Weighted cluster bounds for the Hubbard model with exchange on a chain with triangles and four sites per cell at n = 1

Spin-½ electrons move on an infinite one-dimensional lattice with sites A, B, C and D in each cell. Each cell's bonds, with the far end's cell offset in brackets, are of five types:
  α: A–B, A–C
  β: A–D
  γ: B–D, C–D
  δ: A–C(1), B–A(1)
  ζ: B–C(1)
Coordination numbers are 5 for A, 4 for B and C, and 3 for D.

  H = Σ_bonds [−t T_ij + J S_i·S_j] + Σ_sites U d_i,

with T_ij = Σ_σ (c†_iσ c_jσ + h.c.), n_i = n_i↑ + n_i↓, d_i = n_i↑ n_i↓ and S_i the spin at i. Here t = 1, J = −1 and U = 4. There is n = 1 electron per site, and e is the ground-state energy per site. How well do clusters of 2 to 8 sites bound e from below?

Bounds are rounded outwards (lower ones down, upper ones up), and levels are rounded down unless marked “about”. Unless stated otherwise, gaps and percentages come from the printed numbers.

Single bonds. Sharing each site's terms equally among its bonds writes H − μ Σ n_i, with μ = 2, as a sum of two-site operators h.
  α, 2 per cell (1 = A, 2 = B): h = −T_12 − S_1·S_2 + 0.8 d_1 + d_2 − 0.4 n_1 − 0.5 n_2. With N = 0 to 4 electrons the lowest levels are 0, −0.45 − 0.05√401 ≥ −1.4513, −2.0765, −0.45 − 0.05√401 ≥ −1.4513 and 0.
  β, 1 per cell (1 = A, 2 = D): h = −T_12 − S_1·S_2 + 0.8 d_1 + (4/3) d_2 − 0.4 n_1 − (2/3) n_2. The levels are 0, −8/15 − (1/15)√229 ≥ −1.5422, −2.1646, −8/15 − (1/15)√229 ≥ −1.5422 and 0.
  γ, 2 per cell (1 = B, 2 = D): h = −T_12 − S_1·S_2 + d_1 + (4/3) d_2 − 0.5 n_1 − (2/3) n_2. The levels are 0, −7/12 − (1/12)√145 ≥ −1.5868, −5/24 − (1/24)√2329 ≥ −2.2192, −7/12 − (1/12)√145 ≥ −1.5868 and 0.
  δ, 2 per cell (1 = A, 2 = C): the same h as α.
  ζ, 1 per cell (1 = B, 2 = C): h = −T_12 − S_1·S_2 + (d_1 + d_2) − 0.5(n_1 + n_2). The levels are 0, −1.5, −0.125 − 0.125√257 ≥ −2.1290, −1.5 and 0.
A cell has ⟨Σ n_i⟩ = 4, so e ≥ [2 × (−2.0765) − 2.1646 + 2 × (−2.2192) + 2 × (−2.0765) − 2.129 + 2 × 4]/4 = −2.2595.

Upper bounds come from trial states. Uncorrelated sites, filled at random so as to minimize just the on-site terms, have energy 0. A Hartree–Fock state (local spins up to 0.35, a net spin of 0.30 per site) gives e ≤ −0.5871. Matrix-product states of bond dimension 16, 40 and 100 give e ≤ −0.6325, −0.6486 and −0.6525, the last with Sᶻ = 1 per cell. A gap is the distance from a lower bound to −0.6525, relative to the energy 0.6525 gained over the uncorrelated sites.

Anderson's clusters. Averaging a ground state over the lattice's symmetries keeps its energy and gives equivalent terms equal means. The equivalent sites are B ~ C. So if a cluster operator h has the same total coefficient, for each type of term, as one cell of H − μ Σ n_i, then 4e − 4μ = ⟨h⟩, which is at least the lowest level λ of h over all sectors of particle number and Sᶻ. Each bound has its own best μ, and a cluster's means refer to a mixture of the lowest states of h with the right density. Several clusters (I, II, …) may share h, and then their λ add. In equal sharing, each of them counts once for every symmetric copy that it has per cell. The table gives the lower bound on e when each total is shared equally, and when the shares are optimized. Sites are named by position, so B1 is site B of cell 1.
row | sites | shape | bonds | largest sector | equal weights | optimized | gap | seconds
(a) | A0 B0 D0; A0 B0 C1 | triangle; triangle | 1α 1β 1γ; 1α 1δ 1ζ | 9 | −1.2641 | −1.1287 | 73% | 0.1
(b) | A0 B0 D0 C1 | two triangles | 1α 1β 1γ 1δ 1ζ | 36 | −1.0517 | −1.0119 | 55% | <0.1
(c) | A0 B0 C0 D0 C1 | three triangles | 2α 1β 2γ 1δ 1ζ | 100 | −0.9412 | −0.8891 | 36% | 0.3
(d) | A0 B0 D0 A1 C1 | three triangles | 2α 1β 1γ 2δ 1ζ | 100 | −0.9334 | −0.8667 | 33% | 0.3
(e) | A0 B0 D0 A1 C1 D1 | four triangles | 2α 2β 2γ 2δ 1ζ | 400 | −0.8254 | −0.8254 | 26% | 0.2
(f) | B0 A1 B1 C1 D1 C2 | four triangles | 2α 1β 2γ 2δ 2ζ | 400 | −0.8376 | −0.8263 | 27% | 0.4
(g) | A0 B0 C0 D0 A1 C1 D1 | five triangles | 3α 2β 3γ 2δ 1ζ | 1225 | −0.8239 | −0.7640 | 17% | 2
(h) | A0 B0 A1 B1 C1 D1 C2 | five triangles | 3α 1β 2γ 3δ 2ζ | 1225 | −0.8126 | −0.7540 | 16% | 2
(i) | A0 B0 A1 B1 C1 D1 A2 C2 | six triangles | 4α 1β 2γ 4δ 2ζ | 4900 | −0.8017 | −0.7324 | 12% | 9
Optimized, (g) with 7 sites beats every equal-weight row.

Number the sites as listed, from 1. Row (a) has bonds α 12, β 13, γ 23 in I and α 12, δ 13, ζ 23 in II. Its optimized weights, at μ = 2.88, round to
  h on I = −0.96 T_12 − T_13 − 2 T_23 − 0.86 S_1·S_2 − S_1·S_3 − 2 S_2·S_3 + 0.84 d_1 + 3.68 d_2 + 4 d_3 − 0.61 n_1 − 2.52 n_2 − 2.88 n_3.
  h on II = −1.04 T_12 − 2 T_13 − T_23 − 1.14 S_1·S_2 − 2 S_1·S_3 − S_2·S_3 + 3.16 d_1 + 0.62 d_2 + 3.7 d_3 − 2.27 n_1 − 0.62 n_2 − 2.62 n_3.
With 0, 1, 2, … electrons the lowest levels are about 0.00, −5.13, −8.145, −8.140, −8.137, −6.64, −3.50 on I; 0.00, −4.93, −7.889, −7.895, −7.897, −6.53, −3.54 on II. The proved minima give e ≥ [−8.1450 − 7.8971 + 2.88 × 4]/4 ≥ −1.1306. A separate certificate, not shown, has less rounded coefficients, and its own minima over all particle numbers give −1.1287.

Row (c) has bonds α 12 13, β 14, γ 24 34, δ 15, ζ 25. Its optimized weights, at μ = 2.26, round to
  h = −1.17 T_12 − 0.83 T_13 − T_14 − 1.37 T_24 − 0.63 T_34 − 2 T_15 − T_25 − 1.34 S_1·S_2 − 0.66 S_1·S_3 − S_1·S_4 − 0.83 S_2·S_4 − 1.17 S_3·S_4 − 2 S_1·S_5 − S_2·S_5 + 4 d_1 + 3.27 d_2 + 1.08 d_3 + 3.65 d_5 + 4 d_4 − 2.26 n_1 − 2.29 n_2 − 0.52 n_3 − 1.71 n_5 − 2.26 n_4.
The levels are about 0.00, −5.62, −9.86, −11.51, −12.569, −12.598, −12.597, −11.28, −9.34, −6.20, −2.08. The proved minimum gives e ≥ [−12.5979 + 2.26 × 4]/4 ≥ −0.8895. A separate certificate with less rounded coefficients gives −0.8891.

Row (d) has bonds α 12 45, β 13, γ 23, δ 15 24, ζ 25. Its optimized weights, at μ = 2.28, round to
  h = −1.8 T_12 − 0.2 T_45 − T_13 − 2 T_23 − 0.99 T_15 − 1.01 T_24 − T_25 − 1.79 S_1·S_2 − 0.21 S_4·S_5 − S_1·S_3 − 2 S_2·S_3 − 0.93 S_1·S_5 − 1.07 S_2·S_4 − S_2·S_5 + 3.39 d_1 + 0.61 d_4 + 6.53 d_2 + 1.47 d_5 + 4 d_3 − 2.08 n_1 − 0.2 n_4 − 3.78 n_2 − 0.78 n_5 − 2.28 n_3.
The levels are about 0.00, −6.54, −10.75, −11.88, −12.584, −12.587, −12.45, −11.51, −10.13, −7.03, −2.24. The proved minimum gives e ≥ [−12.5870 + 2.28 × 4]/4 ≥ −0.8668. A separate certificate with less rounded coefficients gives −0.8667.

Row (f) has bonds α 23 24, β 25, γ 35 45, δ 12 26, ζ 14 36. In its certificate, at μ = 2.39, h is the sum over rows of the coefficient times the average of the operators.
operators | equal share | mean at equal shares (uncertified) | optimized coefficient, rounded
d_i on B and C, total 8:
  d_1, d_6 | 1/2 | 0.17 | 2.48
  d_3, d_4 | 1/2 | 0.17 | 5.52
n_i on B and C, total −4.78:
  n_1, n_6 | 1/2 | 1.05 | −1.43
  n_3, n_4 | 1/2 | 0.95 | −3.35
The terms that leave no choice add −2(T_23 + T_24)/2 − T_25 − 2(T_35 + T_45)/2 − 2(T_12 + T_26)/2 − (T_14 + T_36)/2 + 4 d_2 + 4 d_5 − 2(S_2·S_3 + S_2·S_4)/2 − S_2·S_5 − 2(S_3·S_5 + S_4·S_5)/2 − 2(S_1·S_2 + S_2·S_6)/2 − (S_1·S_4 + S_3·S_6)/2 − 2.39 n_2 − 2.39 n_5.
The levels are about 0.00, −5.02, −8.82, −10.38, −11.83, −12.52, −12.865, −12.66, −11.96, −10.97, −9.28, −6.23, −3.12. The proved minimum gives e ≥ [−12.8649 + 2.39 × 4]/4 ≥ −0.8263. Equal weights let ⟨n_1⟩ exceed ⟨n_3⟩ by 0.10, and the optimum brings both to about 1.00.

Reweighting (f) gains 0.0113, or 6.1% of its gap at equal weights. By the unrounded bounds of separate runs, reweighting only n_i gives 24% of that gain and only d_i gives under 1%.

The gap 0.1738 of (f) splits among the terms of H by the difference of their uncertified means:
term | coefficient per site | mean in the bound | in the best trial state | part of the gap
T_ij on α bonds | −0.5 | 0.74519 | 0.53175 | 0.1067
T_ij on β bonds | −0.25 | 0.53074 | 0.62797 | −0.0243
T_ij on γ bonds | −0.5 | 1.00799 | 0.59806 | 0.2050
T_ij on δ bonds | −0.5 | 1.05104 | 0.68799 | 0.1815
T_ij on ζ bonds | −0.25 | 0.83325 | 0.49351 | 0.0849
d_i on A | 1 | 0.18599 | 0.16099 | −0.0250
d_i on B and C | 2 | 0.17137 | 0.13766 | −0.0674
d_i on D | 1 | 0.18418 | 0.12231 | −0.0619
S_i·S_j on α bonds | −0.5 | −0.06809 | 0.02145 | −0.0448
S_i·S_j on β bonds | −0.25 | −0.02058 | 0.00005 | −0.0052
S_i·S_j on γ bonds | −0.5 | −0.14590 | 0.01778 | −0.0818
S_i·S_j on δ bonds | −0.5 | −0.14219 | −0.01675 | −0.0627
S_i·S_j on ζ bonds | −0.25 | −0.08301 | 0.04238 | −0.0313
These approximate parts add up to 0.1737.

Result: −0.7324 ≤ e ≤ −0.6525, a gap of 12%. The lower bound comes from row (i), by a separate certificate that is not shown. The best mean-field energy found, −0.5871, is too high by 0.0654 to 0.1453.